A donor and its image at an impenetrable interface

Let r₁ and r₂ be the distances from z = −0.5 and z = 0.5 on the axis. An electron is kept to z > 0, with ψ = 0 on the boundary and H = −½∇² + 0.25/r₁ − 1/r₂ (its own image is neglected), in effective atomic units. Enclose E, the lowest level that is odd in y, in the continuum (y, z) plane.

Bounds are rounded outwards (lower ones down, upper ones up), as are the least and greatest ratios before they are added. Gaps come from the printed numbers.

Removing the wall and the repulsion gives E ≥ −2/9.

With ξ, η = (r₁ ± r₂) and ψ = y f(ξ)g(η), 2r₁r₂(H − ε)ψ/ψ = α(ξ) + β(η), where
  αf = (1 − ξ²)f″ − 3ξf′ − (½εξ² + 0.75ξ)f,
  βg = (η² − 1)g″ + 3ηg′ + (½εη² − 1.25η)g.
For positive f and g that vanish at the wall, min α + min β ≥ 0 proves E ≥ ε, and max α + max β ≤ 0 proves E ≤ ε, since (H − ε)ψ/ψ then has one sign (Barta). Write ε = −p²/0.5. Put t = (ξ − 1)/(ξ + 1) in f and η = 1 − t in g, with derivatives in t from now on. The form f = e^(−pξ)(ξ + 1)^σ u(t), with σ = 0.375/p − 1.5, keeps α bounded. When a quotient's numerator and denominator are expanded in t^j(1 − t)^(n − j), it is a weighted mean of the ratios of their coefficients.

At p = 0.167:
  55778αu = −(55778t − 111556t² + 55778t³)u″ − (83667 − 65649.704t − 55277t²)u′ − (74707.629358 + 51792t)u,
  u = 7 + 3t,
  α = (−773954.405506 − 389717.776074t + 10455t²)/[55778(7 + 3t)],
  with ratios −773954.405506/390446 ≈ −1.9822, −1937626.587086/948226 ≈ −2.0434, −1153217.18158/557780 ≈ −2.0675.
  βg = −(2t − t²)g″ − (3 − 3t)g′ − (1.277889 − 1.305778t + 0.027889t²)g, and a finite β needs g″(1) = 0,
  g = (1 − t)(25 − 3t + t³) = 25 − 28t + 3t² + t³ − t⁴,
  β = (52.052775 + 6.478117t − 31.614559t² + 22.805778t³ + 1.305778t⁴ − 0.027889t⁵)/(25 − 3t + t³),
  with ratios 52.052775/25 ≈ 2.0821, 266.741992/122 ≈ 2.1864, 514.825659/238 ≈ 2.1631, 487.358553/233 ≈ 2.0917, 238.25/115 ≈ 2.0717, 51/23 ≈ 2.2174.
Since −2.068 + 2.071 > 0, E ≥ −0.05578.

At p = 0.164:
  3362αu = −(3362t − 6724t² + 3362t³)u″ − (5043 − 3640.472t − 3608t²)u′ − (4743.721648 + 3402.375t)u,
  u = 5 + 3t,
  α = (−38847.60824 − 20321.623944t + 616.875t²)/[3362(5 + 3t)],
  with ratios −38847.60824/16810 ≈ −2.3110, −98016.840424/43706 ≈ −2.2426, −58552.357184/26896 ≈ −2.1770.
  βg = −(2t − t²)g″ − (3 − 3t)g′ − (1.276896 − 1.303792t + 0.026896t²)g,
  g = (1 − t)(36 − 5t + 2t² − t³ + t⁴) = 36 − 41t + 7t² − 3t³ + 2t⁴ − t⁵,
  β = (77.031744 − 16.679008t + 38.958992t² − 63.98104t³ + 32.36552t⁴ + 1.330688t⁵ − 0.026896t⁶)/(36 − 5t + 2t² − t³ + t⁴),
  with ratios 77.031744/36 ≈ 2.1398, 445.511456/211 ≈ 2.1114, 1111.040112/517 ≈ 2.1490, 1465.699728/677 ≈ 2.1650, 1062.862432/500 ≈ 2.1257, 408.75/198 ≈ 2.0644, 69/33 ≈ 2.0909.
Since −2.176 + 2.165 < 0, E ≤ −0.05379.

Polynomials fitted to flatten α and β do better, and are checked exactly. Numerical solutions guide the fits and each ε. The ranges are taken at ε ≈ E, and gaps are relative to the free level's binding 2/9 for charge 1.
degree | range of α | range of β | lower | upper | relative gap | seconds
2 | 3.6e-4 | 1.3 | −0.062 | −0.043 | 0.086 | 0.1
3 | 3.2e-5 | 0.29 | −0.0560 | −0.0519 | 0.018 | 0.1
4 | 4.4e-6 | 0.086 | −0.0553 | −0.0540 | 0.0059 | 0.1
6 | 2.5e-7 | 0.0036 | −0.054739 | −0.054688 | 2.3e-4 | 0.1
8 | 2.0e-8 | 1.5e-4 | −0.0547152 | −0.0547130 | 9.9e-6 | 0.1
11 | 8.6e-10 | 1.1e-6 | −0.054714139 | −0.054714123 | 7.2e-8 | 0.2
α and β approach the separation constants −2.132 and 2.132 (uncertified).

Varying the nucleus's z:
nucleus's z | lower | upper
0.35 | −0.05129 | −0.05128
0.45 | −0.05351 | −0.05350
0.5 | −0.05472 | −0.05471
0.7 | −0.06028 | −0.06027